Ground-state bootstrap of two coupled Kerr oscillators with one-photon driving

Bosonic modes a and b have, with no cut-off on the number of quanta,
  H = a†²a² − 2a†a + 3(a† + a) + b†²b² − 2b†b + 3(b† + b) + 0.25a†b†ab.
Bound its lowest eigenvalue E₀ on both sides.

Bounds, including derived ones, are rounded outwards (lower ones down, upper ones up). Widths and growth factors come from the printed numbers, and keep two significant digits.

Means are taken in a ground state, averaged over (a, b) → (b, a) and complex conjugation, so they are real. The equations of motion are
  [a, H] = 2a†a² + 0.25b†ab − 2a + 3
  [b, H] = 0.25a†ab + 2b†b² − 2b + 3
Stationarity, ⟨[O, H]⟩ = 0, gives
  O = a: 2⟨a†a²⟩ + 0.25⟨b†ab⟩ − 2⟨a⟩ + 3 = 0
  O = a²: 4⟨a†a³⟩ + 0.5⟨b†a²b⟩ − 2⟨a²⟩ + 6⟨a⟩ = 0
  O = ab: 2.25⟨a†a²b⟩ + 2.25⟨b†ab²⟩ − 3.75⟨ab⟩ + 3⟨a⟩ + 3⟨b⟩ = 0
  O = b: 0.25⟨a†ab⟩ + 2⟨b†b²⟩ − 2⟨b⟩ + 3 = 0
No operator lowers the ground energy, so ⟨O†[H, O]⟩ ≥ 0:
  O = a: −2⟨a†²a²⟩ − 0.25⟨a†b†ab⟩ + 2⟨a†a⟩ − 3⟨a⟩ ≥ 0
  O = a†: 2⟨a†²a²⟩ + 0.25⟨a†b†ab⟩ + 2⟨a†a⟩ + 0.25⟨b†b⟩ + 3⟨a⟩ − 2 ≥ 0
  O = a†a: −3⟨a⟩ ≥ 0
  O = a†b: 1.75⟨a†²b†a²b⟩ − 1.75⟨a†b†²ab²⟩ + 3.5⟨a†b†ab⟩ − 1.75⟨b†²b²⟩ − 3⟨a†ab⟩ + 3⟨b†ab⟩ − 3⟨b⟩ ≥ 0

For a short certificate, H equals −17.67 + v†Gv, where the positive pivots of G's Gaussian elimination show that it is a sum of squares:
  v = (b†b, a†a, b, a, b†, a†, 1), G = [1, 0.125, −0.593, −0.044, 0.593, 0.044, −2.37; 0.125, 1, −0.044, −0.593, 0.044, 0.593, −2.37; −0.593, −0.044, 1.245, −0.019, 0, 0, 3.04; −0.044, −0.593, −0.019, 1.245, 0, 0, 3.04; 0.593, 0.044, 0, 0, 0.495, 0.019, −0.633; 0.044, 0.593, 0, 0, 0.019, 0.495, −0.633; −2.37, −2.37, 3.04, 3.04, −0.633, −0.633, 16.68], pivots ≈ 1.0, 0.98, 0.89, 0.89, 0.0027, 0.0027, 0.029
So E₀ ≥ −17.67.

By themselves, squares O†O with O above degree 2 add nothing, since their leading terms can't cancel. They count in the rows that impose both ⟨O†O⟩ ≥ 0 and ⟨O†[H, O]⟩ ≥ 0. The table has the least and greatest ⟨H⟩ that the constraints allow, for all O up to a degree, from exactly checked semidefinite duals. The width between them is relative to 1.44, the best upper bound's gain over the best coherent state, whose energy is about −16.022.

constraints | free moments | lower | upper | width | seconds
squares only | 21 | −17.4675 | none | — | 0.04
both, degree 2 | 29 | −17.4675 | −16.98 | 0.34 | 0.1
both, degree 3 | 66 | −17.46419767 | −17.464184 | 9.5×10⁻⁶ | 0.5
both, degree 4 | 123 | −17.46419734 | −17.46419733 | 6.9×10⁻⁹ | 4

A trial state with 30 oscillator states a mode gives E₀ ≤ −17.46419733. With constraints left out at degree 3, each bound's distance from the opposite end of the best interval, [−17.46419734, −17.46419733], grows by the factor in brackets:

restriction | lower | upper
O above degree 2 only annihilates | −17.4661 (×5600) | −17.446 (×1400)
O above degree 2 has at most one creation operator | −17.4653 (×3200) | −17.4568 (×550)
no O above degree 2 mixes modes | −17.4653 (×3200) | −17.408 (×4200)
⟨O†[H, O]⟩ ≥ 0 only to degree 2, stationarity kept | −17.46450 (×890) | −17.4605 (×280)
⟨O†O⟩ only to degree 2 | −17.4660 (×5300) | −17.448 (×1200)

With ⟨H⟩ at most the trial state's energy, the constraints bound other means, beside uncertified values.

mean of | certified at degree 3 | an optimum with squares only
a†a | [2.09826, 2.09827] | 2.10
a†²a² | [3.24236, 3.24238] | 3.24
a† + a | [−2.77403, −2.77402] | −2.77
a†² + a² | [3.09513, 3.09514] | 3.09
a†b + b†a | [3.89152, 3.89153] | 3.89
a†b† + ab | [3.78438, 3.78439] | 3.78
a†b†ab | [4.35312, 4.35315] | 4.36

The best coherent state, rounded to a = −1.4 and b = −1.4, gives E₀ ≤ −15.996. The ratio ⟨a†²a²⟩/⟨a†a⟩² is in [0.7364, 0.7365], so the number distribution is narrower than Poisson's. The variance of a + a† is in [0.5964, 0.5965], below the vacuum's 1. The covariance of a†a and b†b is negative, in [−0.04962, −0.04954].